Ising model on the bcc lattice, with J₁, J₂, J₄ and J₅

The infinite bcc lattice consists of the integer points (x, y, z) with all three coordinates even or all odd, with metric R² = x² + y² + z². Each site has a spin σ = ±1, and H = Σ J σᵢσⱼ, counting each pair once, with couplings labelled by symmetry class.

class | R² | example | pairs per site
1 | 3 | (0,0,0) to (1,1,1) | 4
2 | 4 | (0,0,0) to (2,0,0) | 3
4 | 11 | (0,0,0) to (3,1,1) | 12
5 | 12 | (0,0,0) to (2,2,2) | 4

Bound the ground-state energy per site, E₀, for (J₁, J₂, J₄, J₅) = (3, −1, −1, 1), (−4, −3, 2, 1), (4, −4, −1, 1), (1, −1, 1, 1) and (2, 1, −1, 2).

With spatial averages C = ⟨σᵢσⱼ⟩, the energy per site is E = 4J₁C₁ + 3J₂C₂ + 12J₄C₄ + 4J₅C₅. An inequality that holds in every state of a small cluster can be averaged over all the cluster's symmetry images. That makes it a linear constraint on these moments in any configuration, periodic or not. Below, a, b, c, … are the values on a cluster's sites, in order, and brackets give the classes of their pairs. Each step adds a constraint that the last optimum violates, and minimizes E again. The steps were picked from a wider search, with the final certificate known.

For (3, −1, −1, 1), E = 12C₁ − 3C₂ − 12C₄ + 4C₅. Term by term, E ≥ −31 at the moments (C₁, C₂, C₄, C₅) = (−1, 1, 1, −1).
On the straight row a (0,0,0), b (1,1,1), c (2,2,2) [ab, bc in class 1; ac in 5], ⟨(a+b+c)²⟩ = 3 + 4C₁ + 2C₅ ≥ 1, as the sum is odd, so L₁ = 1 + 2C₁ + C₅ ≥ 0. It was −2 at the last optimum; now linear programming gives E ≥ −23 at (−1, 1, 1, 1).
On the triangle a (−2,0,0), b (0,0,0), c (1,1,1) [bc in 1; ab in 2; ac in 4], (b+c−a)² ≥ 1 gives L₂ = 1 + C₁ − C₂ − C₄ ≥ 0. It was −2; now E ≥ −17 at (−1, −1, 1, 1).
On (−2,0,0), (1,1,1), (0,2,2) [bc in 1; ab in 4; ac in 5], (b+c−a)² ≥ 1 gives L₃ = 1 + C₁ − C₄ − C₅ ≥ 0. It was −2; now E ≥ −49/3 at (−1/3, −1/3, 1, −1/3).
On (1,3,−1), (0,0,0), (3,1,1) [ab, bc in 4; ac in 5], (a−b+c)² ≥ 1 gives L₄ = 1 − 2C₄ + C₅ ≥ 0. It was −4/3; now E ≥ −12 at (−1/2, 0, 1/2, 0).
On a (1,1,−1), b (−2,0,0), c (0,0,0), d (1,−1,1), e (0,2,2) [ac, cd in 1; bc in 2; ad, ce in a further class 3, with R² = 8; ab, ae, bd, de in 4; be in 5], ⟨(a−b+c+d−e)²⟩ = 5 + 4C₁ − 2C₂ − 8C₄ + 2C₅ ≥ 1, so L₅ = 2 + 2C₁ − C₂ − 4C₄ + C₅ ≥ 0. It was −1; now E ≥ −47/5 at (−3/5, 1/5, 1/5, 1/5).
On a (0,0,0), b (2,2,0), c (1,−1,1), d (−1,1,1), e (0,0,2) [ac, ad, ce, de in 1; ae in 2; ab, cd in 3; bc, bd in 4; be in 5], ⟨(a−b+c+d+e)²⟩ = 5 + 8C₁ + 2C₂ − 4C₄ − 2C₅ ≥ 1, so L₆ = 2 + 4C₁ + C₂ − 2C₄ − C₅ ≥ 0. It was −4/5; now E ≥ −9 at (−1/2, 1/3, 1/6, 0).
The certificate is E + 9 = 2L₁ + L₂ + (5/2)L₅ + (1/2)L₆, in which no term is negative. From above, a search of periodic cells suggests σ = −1 only where 3x − z ≡ 0, 2 mod 8 (4-site cell). Per cell 12 of 16, 4 of 12, 20 of 48 and 8 of 16 pairs are antiparallel, which matches the optimum, so E₀ = −9.
Relative to the ordering energy (a uniformly random configuration’s energy minus this one’s), 9, the gap went 244%, 156%, 89%, 81%, 33%, 4.4%, 0, and dropping one constraint reopens it to 44% (L₁), 7.4% (L₂), 22% (L₅) or 4.4% (L₆). For general couplings the multipliers are J₁ + 3J₄ + 2J₅ on L₁, J₁ − 3J₂ + 3J₄ − 2J₅ on L₂, (J₂ + 2J₅ − J₁ − 7J₄)/2 on L₅ and (J₁ + J₂ − J₄ − 2J₅)/2 on L₆. Varying J₄ alone, the proof holds for −4/3 ≤ J₄ ≤ −2/7. Above −2/7 the structure is beaten by σ = −1 only where x ≡ 0 mod 2 (2-site cell, B2 order), with moments (−1, 1, −1, 1).

For (−4, −3, 2, 1), E = −16C₁ − 9C₂ + 24C₄ + 4C₅. With L₁ to L₆, E ≥ −53 at (1, 1, −1, −1).
On the sites of L₂, (a−b+c)² ≥ 1 gives L₇ = 1 − C₁ − C₂ + C₄ ≥ 0. It was −2; now E ≥ −35 at (1, −1, −1, −1).
On the sites of L₄, (a+b+c)² ≥ 1 gives L₈ = 1 + 2C₄ + C₅ ≥ 0. It was −2; now E ≥ −27 at (1, −1, −1, 1).
On the sites of L₃, (a+b−c)² ≥ 1 gives L₉ = 1 − C₁ + C₄ − C₅ ≥ 0. It was −2; now E ≥ −67/3 at (1, −1/3, −1/3, −1/3).
On the sites of L₁, (a−b+c)² ≥ 1 gives L₁₀ = 1 − 2C₁ + C₅ ≥ 0. It was −4/3; now E ≥ −20 at (1/2, 0, −1/2, 0).
On the sites of L₅, ⟨(a+b−c+d+e)²⟩ = 5 − 4C₁ − 2C₂ + 8C₄ + 2C₅ ≥ 1, so L₁₁ = 2 − 2C₁ − C₂ + 4C₄ + C₅ ≥ 0. It was −1; now E ≥ −77/5 at (3/5, 1/5, −1/5, 1/5).
On the sites of L₆, ⟨(b+c+d−a−e)²⟩ = 5 − 8C₁ + 2C₂ + 4C₄ − 2C₅ ≥ 1, so L₁₂ = 2 − 4C₁ + C₂ + 2C₄ − C₅ ≥ 0. It was −4/5; now E ≥ −15 at (1/2, 1/3, −1/6, 0).
The certificate is E + 15 = 5L₇ + (9/2)L₁₁ + (1/2)L₁₂. Take σ = −1 only where x − z ≡ 0, 2 mod 8 (4-site cell). Per cell 4 of 16, 4 of 12, 28 of 48 and 8 of 16 pairs are antiparallel, which matches the optimum, so E₀ = −15.
Relative to the ordering energy, 15, the gap went 253%, 133%, 80%, 49%, 33%, 2.7%, 0, and dropping one constraint reopens it to 22% (L₇), 24% (L₁₁) or 2.7% (L₁₂). For general couplings the multipliers are −J₁ − 3J₂ − 3J₄ − 2J₅ on L₇, 2J₅ − J₁ − 3J₄ on L₁₀, (J₁ + J₂ + 7J₄ + 2J₅)/2 on L₁₁ and (J₂ + J₄ − J₁ − 2J₅)/2 on L₁₂. Varying J₄ alone, the proof holds for 1 ≤ J₄ ≤ 2. Below 1 the structure is beaten by σ = −1 only where z ≡ 0, 1, 2 mod 6 (6-site cell), with moments (1/3, 5/9, −1/9, −1/3).

For (4, −4, −1, 1), E = 16C₁ − 12C₂ − 12C₄ + 4C₅. With L₁ to L₁₂, E ≥ −16 at (0, 1, 0, −1).
On the tetrahedron a (2,2,0), b (2,0,0), c (0,0,0), d (0,0,2) [ab, bc, cd in 2; da in 5], one of a = b, b = c, c = d, d ≠ a must fail. Their failure rates obey 3(1 − C₂)/2 + (1 + C₅)/2 ≥ 1, or L₁₃ = 2 − 3C₂ + C₅ ≥ 0. It was −2; now E ≥ −44/3 at (−1/3, 5/9, 1/9, −1/3).
The certificate is E + 44/3 = (8/3)L₁ + (28/3)L₂ + (2/3)L₅ + (2/3)L₁₃. Take σ = +1 only where z ≡ 0 mod 3 (3-site cell, C11b order). Per cell 8 of 12, 2 of 9, 16 of 36 and 8 of 12 pairs are antiparallel, which matches the optimum, so E₀ = −44/3.
Relative to the ordering energy, 44/3, the gap went 9.1%, 0, and dropping one constraint reopens it to 23% (L₁), 25% (L₂), 2.3% (L₅) or 9.1% (L₁₃). As C₁ = −1/3 + (1/3)L₁ + (2/3)L₂ − (1/6)L₅ − (1/6)L₁₃, any configuration within ε of E₀ has −1/3 − (1/4)ε ≤ C₁ ≤ −1/3 + (1/8)ε.

For (1, −1, 1, 1), E = 4C₁ − 3C₂ + 12C₄ + 4C₅. With L₁ to L₁₃, E ≥ −15 at (−1, 1, −1, 1).
The certificate is E + 15 = 2L₁ + 2L₈ + 3(1 − C₂) + 8(1 + C₄). Take σ = −1 only where x ≡ 0 mod 2 (2-site cell, B2 order). Per cell 8 of 8, 0 of 6, 24 of 24 and 0 of 8 pairs are antiparallel, which matches the optimum, so E₀ = −15.
The simpler choice of σ = +1 everywhere has moments (1, 1, 1, 1), so the certificate's nonzero terms are L₁ = 4, L₈ = 4 and 1 + C₄ = 2, and it lies 2·4 + 2·4 + 8·2 = 32 above the lower bound.

For (2, 1, −1, 2), E = 8C₁ + 3C₂ − 12C₄ + 8C₅. With L₁ to L₁₃, E ≥ −12 at (−1/4, −1, 1/4, −1/2).
On (0,0,0), (2,0,0), (1,1,1) [ac, bc in 1; ab in 2], (a+b+c)² ≥ 1 gives L₁₄ = 1 + 2C₁ + C₂ ≥ 0. It was −1/2; now E ≥ −11 at (0, −1, 0, −1).
The certificate is E + 11 = 2L₁ + 6L₄ + 2L₁₄ + (1 + C₂). Take σ = −1 only where x + y + z ≡ 0, 1 mod 4 (4-site cell, B32 order). Per cell 8 of 16, 12 of 12, 24 of 48 and 16 of 16 pairs are antiparallel, which matches the optimum, so E₀ = −11.
Relative to the ordering energy, 11, the gap went 9.1%, 0, and dropping one constraint reopens it to 9.1% (L₁), 55% (L₄) or 9.1% (L₁₄). The simpler choice of σ = +1 only where z ≡ 0 mod 3 (3-site cell, C11b order) has moments (−1/3, 5/9, 1/9, −1/3), so the certificate's nonzero terms are L₄ = 4/9, L₁₄ = 8/9 and 1 + C₂ = 14/9, and it lies 6·(4/9) + 2·(8/9) + 14/9 = 6 above the lower bound.

The searches whose results were kept took 2 s.